Blume–Emery–Griffiths model on the checkerboard lattice, with J₁, J₂, J₃, K₁ and D

The infinite checkerboard lattice consists of the integer points (x, y) with x + y odd, with metric R² = x² + y². Only symmetries that also keep the grid of points with x and y both even count. Each site has a spin S = 0 or ±1, and H = Σ J SᵢSⱼ + Σ K Sᵢ²Sⱼ² + Σ D Sᵢ², counting each pair once, with couplings labelled by symmetry class.

class | R² | example | pairs per site
1 | 2 | (1,0) to (0,1) | 2
2 | 4 | (−1,0) to (1,0) | 1
3 | 8 | (−1,0) to (1,2) | 2

Bound the ground-state energy per site, E₀, for (J₁, J₂, J₃, K₁, D) = (−3, 2, 1, −1, 1), (20, 21, −15, 10, 8), (−5, 1, 2, −1, 7), (8, 2, 2, 3, 3), (5, 1, 1, 2, 2), (−3, −1, 1, −2, 2) and (−5, −2, 4, −4, −2).

With spatial averages Q = ⟨S²⟩, C = ⟨SᵢSⱼ⟩ and X = ⟨Sᵢ²Sⱼ²⟩, the energy per site is E = 2J₁C₁ + J₂C₂ + 2J₃C₃ + 2K₁X₁ + DQ. An inequality that holds in every state of a small cluster can be averaged over all the cluster's symmetry images. That makes it a linear constraint on these moments in any configuration, periodic or not. Below, a, b, c, … are the values on a cluster's sites, in order, and brackets give the classes of their pairs. Each step adds a constraint that the last optimum violates, and minimizes E again. The steps were picked from a wider search, with the final certificate known.

For (−3, 2, 1, −1, 1), E = Q − 6C₁ + 2C₂ + 2C₃ − 2X₁. Term by term, E ≥ −12 at the moments (Q, C₁, C₂, C₃, X₁) = (0, 1, −1, −1, 1).
On the pair a (1,0), b (0,1) [in class 1], the integer N = a−b has ⟨N⟩ = 0 and ⟨N²⟩ = 2Q − 2C₁, so N(N−1) ≥ 0 gives L₁ = Q − C₁ ≥ 0. It was −1 at the last optimum; now linear programming gives E ≥ −11 at (1, 1, −1, −1, 1).
On the straight row a (0,−1), b (1,0), c (2,1) [ab, bc in class 1; ac in 3], (a−2b+c)(a−2b+c−1) ≥ 0 gives L₂ = 3Q − 4C₁ + C₃ ≥ 0. It was −2; now E ≥ −8 at (1, 1/2, −1, −1, 1).
On (−1,0), (1,0), (0,1) [ac, bc in 1; ab in 2], a² + b² + 2c² + 2ab − 2ac − 2bc − a²c² − b²c² ≥ 0 in all 3³ states, so L₃ = 2Q − 2C₁ + C₂ − X₁ ≥ 0. It was −1; now E ≥ −6 at (1, 1/2, −1, −1, 0).
On the sites of L₂, a² + c² − ab + 2ac − bc ≥ 0 in all 3³ states, so L₄ = Q − C₁ + C₃ ≥ 0. It was −1/2; now E ≥ −5 at (1, 2/3, −2/3, −1/3, 0).
The certificate is E + 5 = 2L₃ + 2L₄ + 5(1 − Q), in which no term is negative. From above, a search of periodic cells suggests S = −1 at (1,0), (0,1), (2,1), (1,2); otherwise S = +1, with periods (4,0), (0,4) (8-site 2×2 cell). Per cell SᵢSⱼ sums to 0 over 16, −8 over 8 and −16 over 16 pairs, and the moments are (1, 0, −1, −1, 1), so E₀ = −5.
Relative to the ordering energy (a uniformly random configuration’s energy minus this one’s), −2/9 + 5 = 43/9, the gap went 147%, 126%, 63%, 21%, 0, and dropping one constraint reopens it to 56% (L₃) or 21% (L₄). The simpler choice of S = +1 everywhere has moments (1, 1, 1, 1, 1), so the certificate's nonzero term is L₄ = 1, and it lies 2·1 = 2 above the lower bound.

For (20, 21, −15, 10, 8), E = 8Q + 40C₁ + 21C₂ − 30C₃ + 20X₁. With L₁ to L₄, E ≥ −91 at (0, −1, −1, 1, 0).
On (−1,0), (1,2) [in class 3], (b−a)(b−a−1) ≥ 0 gives L₅ = Q − C₃ ≥ 0. It was −1; now E ≥ −83 at (1, −1, −1, 1, 0).
On the sites of L₁, ab + a²b² ≥ 0 in all 3² states, so L₆ = C₁ + X₁ ≥ 0. It was −1; now E ≥ −63 at (1, −1, −1, 1, 1).
On the sites of L₃, a² + b² + 2ab + ac + bc ≥ 0 in all 3³ states, so L₇ = Q + C₁ + C₂ ≥ 0. It was −1; now E ≥ −43 at (1, 0, −1, 1, 0).
On the sites of L₁, −a² − b² + a²b² ≥ −1 in all 3² states, so L₈ = 1 − 2Q + X₁ ≥ 0. It was −1; now E ≥ −42 at (1, −1, 0, 1, 1).
On the sites of L₃, a² + b² + 2c² + 2ab + 2ac + 2bc − a²c² − b²c² ≥ 0 in all 3³ states, so L₉ = 2Q + 2C₁ + C₂ − X₁ ≥ 0. It was −1; now E ≥ −85/3 at (2/3, −1/3, −1/3, 2/3, 1/3).
On the square a (0,−1), b (−1,0), c (1,0), d (0,1), add these lines, whose means follow the arrows:
  a² + b² + c² + d² → 4Q
  2(ab + ac + bd + cd) → 8C₁
  2(ad + bc) → 4C₂
Over 3⁴ states the least sum is 0, so L₁₀ = Q + 2C₁ + C₂ ≥ 0. It was −1/3; now E ≥ −23 at (1, 0, −1, 1, 1).
The certificate is E + 23 = 28L₅ + 20L₈ + 20L₁₀ + (1 + C₂) + 2(1 − C₃). Take S = −1 where x − y ≡ 1 mod 4; otherwise S = +1 (4-site √2×√2 cell). Per cell SᵢSⱼ sums to 0 over 8, −4 over 4 and 8 over 8 pairs, which matches the optimum, so E₀ = −23.
Relative to the ordering energy, 128/9 + 23 = 335/9, the gap went 183%, 161%, 107%, 54%, 51%, 14%, 0, and dropping one constraint reopens it to 36% (L₅), 54% (L₈) or 14% (L₁₀). For general couplings the multipliers are 4K₁ + D − J₁ on L₅, 2K₁ on L₈, J₁ on L₁₀, J₂ − J₁ on (1 + C₂) and J₁ − 2J₃ − 4K₁ − D on (1 − C₃). Varying K₁ alone, the proof holds for 3 ≤ K₁ ≤ 21/2.

For (−5, 1, 2, −1, 7), E = 7Q − 10C₁ + C₂ + 4C₃ − 2X₁. With L₁ to L₁₀, E ≥ −8/3 at (1, 2/3, 1/3, −1/3, 1).
On the sites of L₂, a² + 2b² + c² − 2ab + 2ac − 2bc − a²b² − b²c² ≥ 0 in all 3³ states, so L₁₁ = 2Q − 2C₁ + C₃ − X₁ ≥ 0. It was −2/3; now E ≥ −6/5 at (3/5, 2/5, −1/5, −1/5, 1/5).
On the sites of L₁, −ab + a²b² ≥ 0 in all 3² states, so L₁₂ = −C₁ + X₁ ≥ 0. It was −1/5; now E ≥ −1 at (2/3, 1/3, −1/3, −1/3, 1/3).
On a (0,−1), b (−1,0), c (1,0), d (0,1), e (2,1), f (1,2), add:
  4(a² + b² + c² + d²) → 16Q
  2ef − 4(ab + cd + ce + df) − 7(ac + bd) → −28C₁
  4(ad + bc) → 8C₂
  4(ae + bf) → 8C₃
  2e²f² − (a²c² + b²d²) → 0, in class 1
Over 3⁶ states the least sum is 0, so L₁₃ = 4Q − 7C₁ + 2C₂ + 2C₃ ≥ 0. It was −1; now E ≥ −1/2 at (2/3, 1/3, 1/6, −1/3, 1/3).
The certificate is E + 1/2 = (1/2)L₈ + 3L₁₁ + (1/2)L₁₂ + (1/2)L₁₃. Take S = −1 where y ≡ 0, 1 mod 6; S = +1 for 3, 4; otherwise S = 0 (6-site cell). Per cell SᵢSⱼ sums to 4 over 12, 1 over 6 and −4 over 12 pairs, which matches the optimum, so E₀ = −1/2.
Relative to the ordering energy, 34/9 + 1/2 = 77/18, the gap went 51%, 16%, 12%, 0, and dropping one constraint reopens it to 5.8% (L₈), 43% (L₁₁), 2.3% (L₁₂) or 12% (L₁₃). For general couplings the multipliers are (4J₁ + J₂ + 8J₃ + 4K₁ + D)/3 on L₄, (4J₃ − 4J₁ − J₂ − 4K₁ − 4D)/6 on L₈, (−4J₁ − 4J₂ − 2J₃ − 4K₁ − D)/3 on L₁₁, (8K₁ + 2D − 4J₁ − 7J₂ − 8J₃)/6 on L₁₂ and J₂/2 on L₁₃. Varying J₃ alone, the proof holds for 2 ≤ J₃ ≤ 19/8. Above 19/8 the structure is beaten by S = −1 at (1,0), (0,1), (2,1), (1,2); otherwise S = +1, with periods (4,0), (0,4) (8-site 2×2 cell), with moments (1, 0, −1, −1, 1).

For (8, 2, 2, 3, 3), E = 3Q + 16C₁ + 2C₂ + 4C₃ + 6X₁. With L₁ to L₁₃, E ≥ −9 at (1, −1, 1, −1, 1).
On the sites of L₂, a² + 2b² + c² + 2ab + 2ac + 2bc − a²b² − b²c² ≥ 0 in all 3³ states, so L₁₄ = 2Q + 2C₁ + C₃ − X₁ ≥ 0. It was −2; now E ≥ −22/7 at (4/7, −1/7, −2/7, −5/7, 1/7).
On the sites of L₂, a² + c² + ab + 2ac + bc ≥ 0 in all 3³ states, so L₁₅ = Q + C₁ + C₃ ≥ 0. It was −2/7; now E ≥ −8/3 at (2/3, −1/3, 0, −1/3, 1/3).
On the sites of L₁₃, add:
  4(a² + b² + c² + d²) → 16Q
  7(ac + bd) + 4(ab + cd + ce + df) − 2ef → 28C₁
  4(ad + bc) → 8C₂
  4(ae + bf) → 8C₃
  2e²f² − (a²c² + b²d²) → 0, in class 1
Over 3⁶ states the least sum is 0, so L₁₆ = 4Q + 7C₁ + 2C₂ + 2C₃ ≥ 0. It was −1/3; now E ≥ −7/3 at (2/3, −1/3, 1/6, −1/3, 1/3).
The certificate is E + 7/3 = (16/3)L₆ + (7/3)L₈ + (5/3)L₁₄ + (1/3)L₁₅ + L₁₆. Take S = −1 where y ≡ 0 mod 3; S = +1 for 2; otherwise S = 0 (6-site cell). Per cell SᵢSⱼ sums to −4 over 12, 1 over 6 and −4 over 12 pairs, which matches the optimum, so E₀ = −7/3.
Relative to the ordering energy, 14/3 + 7/3 = 7, the gap went 95%, 12%, 4.8%, 0, and dropping one constraint reopens it to 51% (L₆), 17% (L₈), 15% (L₁₄), 1.4% (L₁₅) or 4.8% (L₁₆). As C₁ = −1/3 + (1/3)L₆ + (1/3)L₈ + (2/3)L₁₄ − (2/3)L₁₅, any configuration within ε of E₀ has −1/3 − 2ε ≤ C₁ ≤ −1/3 + (2/5)ε.

For (5, 1, 1, 2, 2), E = 2Q + 10C₁ + C₂ + 2C₃ + 4X₁. With L₁ to L₁₆, E ≥ −5/4 at (3/4, −1/2, 1/4, 0, 1/2).
The certificate is E + 5/4 = (17/4)L₆ + (5/4)L₈ + (1/2)L₁₀ + (3/2)L₁₄ + (1/4)L₁₆. Take S = 0 where y ≡ 0, 4 mod 8; S = −1 for 1, 3, 6; otherwise S = +1 (8-site cell). Per cell SᵢSⱼ sums to −8 over 16, 2 over 8 and 0 over 16 pairs, which matches the optimum, so E₀ = −5/4.
Relative to the ordering energy, 28/9 + 5/4 = 157/36, dropping one constraint reopens the gap to 66% (L₆), 11% (L₈), 1.9% (L₁₀), 17% (L₁₄) or 1.9% (L₁₆). As C₂ = 1/4 − (5/4)L₆ − (1/4)L₈ − (1/2)L₁₀ − (3/2)L₁₄ + (3/4)L₁₆, any configuration within ε of E₀ has 1/4 − ε ≤ C₂ ≤ 1/4 + 3ε.

For (−3, −1, 1, −2, 2), E = 2Q − 6C₁ − C₂ + 2C₃ − 4X₁. With L₁ to L₁₆, E ≥ −7 at (1, 1, 1, 1, 1).
The certificate is E + 7 = 2L₁₁ + 2(1 − Q) + 2(1 − C₁) + (1 − C₂) + 2(1 − X₁). Take S = +1 everywhere. Per cell SᵢSⱼ sums to 4 over 4, 2 over 2 and 4 over 4 pairs, which matches the optimum, so E₀ = −7.
Relative to the ordering energy, −4/9 + 7 = 59/9, dropping one constraint reopens the gap to 10% (L₁₁). For general couplings the multipliers are 2J₃ on L₁₁, 4J₃ − D on (1 − Q), −2J₁ − 4J₃ on (1 − C₁), −J₂ on (1 − C₂) and −2J₃ − 2K₁ on (1 − X₁). Varying J₂ alone, the proof holds for J₂ ≤ 0.

For (−5, −2, 4, −4, −2), E = −2Q − 10C₁ − 2C₂ + 8C₃ − 8X₁. With L₁ to L₁₆, E ≥ −20 at (1, 0, 1, −1, 1).
The certificate is E + 20 = 6L₄ + 2L₁₁ + 12(1 − Q) + 2(1 − C₂) + 6(1 − X₁). Take S = −1 at (1,0), (3,0), (0,1), (0,3); otherwise S = +1, with periods (4,0), (0,4) (8-site 2×2 cell). Per cell SᵢSⱼ sums to 0 over 16, 8 over 8 and −16 over 16 pairs, which matches the optimum, so E₀ = −20.
Relative to the ordering energy, −44/9 + 20 = 136/9, dropping one constraint reopens the gap to 8.8% (L₁₁). Dropping just L₄ costs nothing. The simpler choice of S = +1 everywhere has moments (1, 1, 1, 1, 1), so the certificate's nonzero term is L₄ = 1, and it lies 6·1 = 6 above the lower bound.

The searches whose results were kept took 0.3 s.